Sharing out the kinetic energy in H₇⁶⁺ as a piece of the face-centred cubic lattice

Nuclei 1–7, each of charge 1, are fixed at (0,0,0), (0,1,1), (1,0,1), (1,1,2), (1,2,1), (2,1,1) and (2,2,0), in units of 0.8/√2. An electron in ℝ³, at distances r₁, …, r₇ from them, has H = −½Δ − 1/r₁ − … − 1/r₇ in atomic units. How well do fragments of fewer than 7 nuclei bound its ground energy E from below?

Bounds are rounded outwards (lower ones down, upper ones up). Gaps, and the percentages of them closed, come from the printed bounds.

The point group C₂v makes the sites within {1,7} and {2,3,5,6} equivalent. The distances are
site | to 1 | to 2 | to 3 | to 4 | to 5 | to 6 | to 7
1 | 0 | 0.8 | 0.8 | 1.39 | 1.39 | 1.39 | 1.6
2 | 0.8 | 0 | 0.8 | 0.8 | 0.8 | 1.13 | 1.39
4 | 1.39 | 0.8 | 0.8 | 0 | 0.8 | 0.8 | 1.39

If H is an average of Hamiltonians with charges on fewer sites, E is at least the average of their ground energies, since H's ground state is a trial state for each of these fragments. If each fragment's weight is shared among its images under C₂v, it's enough to match the total charges 2 on {1,7}, 4 on {2,3,5,6} and 1 on {4}. Single atoms do best with charge 7 each and the weights 2/7, 4/7 and 1/7, which gives E ≥ −24.5. For more sites, a search with linear programs picks weights, and charges in steps of 0.5. Beyond pairs it skips some sets of sites, favouring the most spread out. Pairs are certified in spheroidal coordinates, larger fragments by Birman–Schwinger.

With nearest-neighbour pairs:
−½Δ − 3.5/r₁ − 3.5/r₂ (sites 0.8 apart) ≥ −11.54, weight 4/7
−½Δ − 3.5/r₂ − 3.5/r₃ (sites 0.8 apart) ≥ −11.54, weight 1/7
−½Δ − 3.5/r₂ − 3.5/r₄ (sites 0.8 apart) ≥ −11.54, weight 2/7
The charges add up: (4/7)(3.5) = 2 on {1,7}; (4/7)(3.5) + (1/7)(7) + (2/7)(3.5) = 4 on {2,3,5,6}; (2/7)(3.5) = 1 on {4}. So E ≥ −(4/7)(11.54) − (1/7)(11.54) − (2/7)(11.54) ≥ −11.54.

With all pairs:
−½Δ − 3.5/r₁ − 3.5/r₄ (sites 1.39 apart) ≥ −8.99, weight 2/7
−½Δ − 3.5/r₁ − 3.5/r₅ (sites 1.39 apart) ≥ −8.99, weight 2/7
−½Δ − 3.5/r₂ − 3.5/r₆ (sites 1.13 apart) ≥ −9.80, weight 3/7
The charges add up: (2/7)(3.5) + (2/7)(3.5) = 2 on {1,7}; (2/7)(3.5) + (3/7)(7) = 4 on {2,3,5,6}; (2/7)(3.5) = 1 on {4}. So E ≥ −(2/7)(8.99) − (2/7)(8.99) − (3/7)(9.80) ≥ −9.34.

With triples:
−½Δ − 0.5/r₁ − 2.5/r₂ − 2.5/r₆ (sites 0.8, 1.39, 1.13 apart) ≥ −6.38, weight 1/10
−½Δ − 1.5/r₁ − 2/r₂ − 2.5/r₆ ≥ −6.60, weight 1/4
−½Δ − 1.5/r₁ − 2.5/r₂ − 3/r₆ ≥ −8.37, weight 1/4
−½Δ − 3/r₁ − 2.5/r₄ − 2.5/r₅ (sites 1.39, 1.39, 0.8 apart) ≥ −9.29, weight 2/5
The charges add up: (1/10)(0.5) + (1/4)(1.5) + (1/4)(1.5) + (2/5)(3) = 2 on {1,7}; (1/10)(5) + (1/4)(4.5) + (1/4)(5.5) + (2/5)(2.5) = 4 on {2,3,5,6}; (2/5)(2.5) = 1 on {4}. So E ≥ −(1/10)(6.38) − (1/4)(6.60) − (1/4)(8.37) − (2/5)(9.29) ≥ −8.10.

With quadruples:
−½Δ − 1.5/r₁ − 1.5/r₂ − 1/r₄ − 2/r₆ (sites 0.8, 1.39, 1.39, 0.8, 1.13, 0.8 apart) ≥ −6.30, weight 2/11
−½Δ − 2/r₁ − 2/r₂ − 1.5/r₄ − 2.5/r₆ ≥ −9.24, weight 4/11
−½Δ − 1/r₁ − 2/r₂ − 2/r₆ − 1/r₇ (sites 0.8, 1.39, 1.6, 1.13, 1.39, 0.8 apart) ≥ −6.21, weight 3/11
−½Δ − 2.5/r₁ − 1.5/r₄ − 1.5/r₅ − 2/r₆ (sites 1.39, 1.39, 1.39, 0.8, 0.8, 0.8 apart) ≥ −8.14, weight 2/11
The charges add up: (2/11)(1.5) + (4/11)(2) + (3/11)(2) + (2/11)(2.5) = 2 on {1,7}; (2/11)(3.5) + (4/11)(4.5) + (3/11)(4) + (2/11)(3.5) = 4 on {2,3,5,6}; (2/11)(1) + (4/11)(1.5) + (2/11)(1.5) = 1 on {4}. So E ≥ −(2/11)(6.30) − (4/11)(9.24) − (3/11)(6.21) − (2/11)(8.14) ≥ −7.68.

All 7 nuclei together, with 12 Sturmian shells each, give −7.2509 ≤ E ≤ −7.2477 in 2.0 s. Gaps are measured from −7.2477.
fragments | site sets tried | lower | gap/(−E) | previous gap closed | added time
atoms | 3 | −24.5 | 238% | – | –
nearest-neighbour pairs | 3 | −11.54 | 59% | 75% | 0.1 s
all pairs | 7 | −9.34 | 29% | 51% | 0.3 s
triples | 7 | −8.10 | 12% | 59% | 9.3 s
quadruples | 6 | −7.68 | 6.0% | 49% | 15 s

By weight, the chosen pairs are 1.28 apart, against 1.04 over all 21 pairs. Searching again without one pair and its equivalents takes −9.34 to −10.09 for {2,6}, −9.84 for {1,4} and −9.39 for {1,5}. The pair bound lets each fragment choose its own state, with these uncertified moments:
state | ⟨−½Δ⟩ | ⟨1/r⟩ at 1,7 | ⟨1/r⟩ at 2,3,5,6 | ⟨1/r⟩ at 4
{1,4}, charges 3.5, 3.5 | 5.39 | 2.05 | – | 2.05
{1,5}, charges 3.5, 3.5 | 5.39 | 2.05 | 2.05 | –
{2,6}, charges 3.5, 3.5 | 5.37 | – | 2.17 | –
all 7 | 2.1 | 1.02 | 1.47 | 1.47
On average they pay 5.38 of kinetic energy for 14.7 of attraction, where the real state pays 2.1 for 9.3.

The nuclei repel by at least 21.72, so the −11.54 from nearest-neighbour pairs, unlike the atoms' bound, puts this geometry above −0.5, the energy of hydrogen and 6 distant bare nuclei.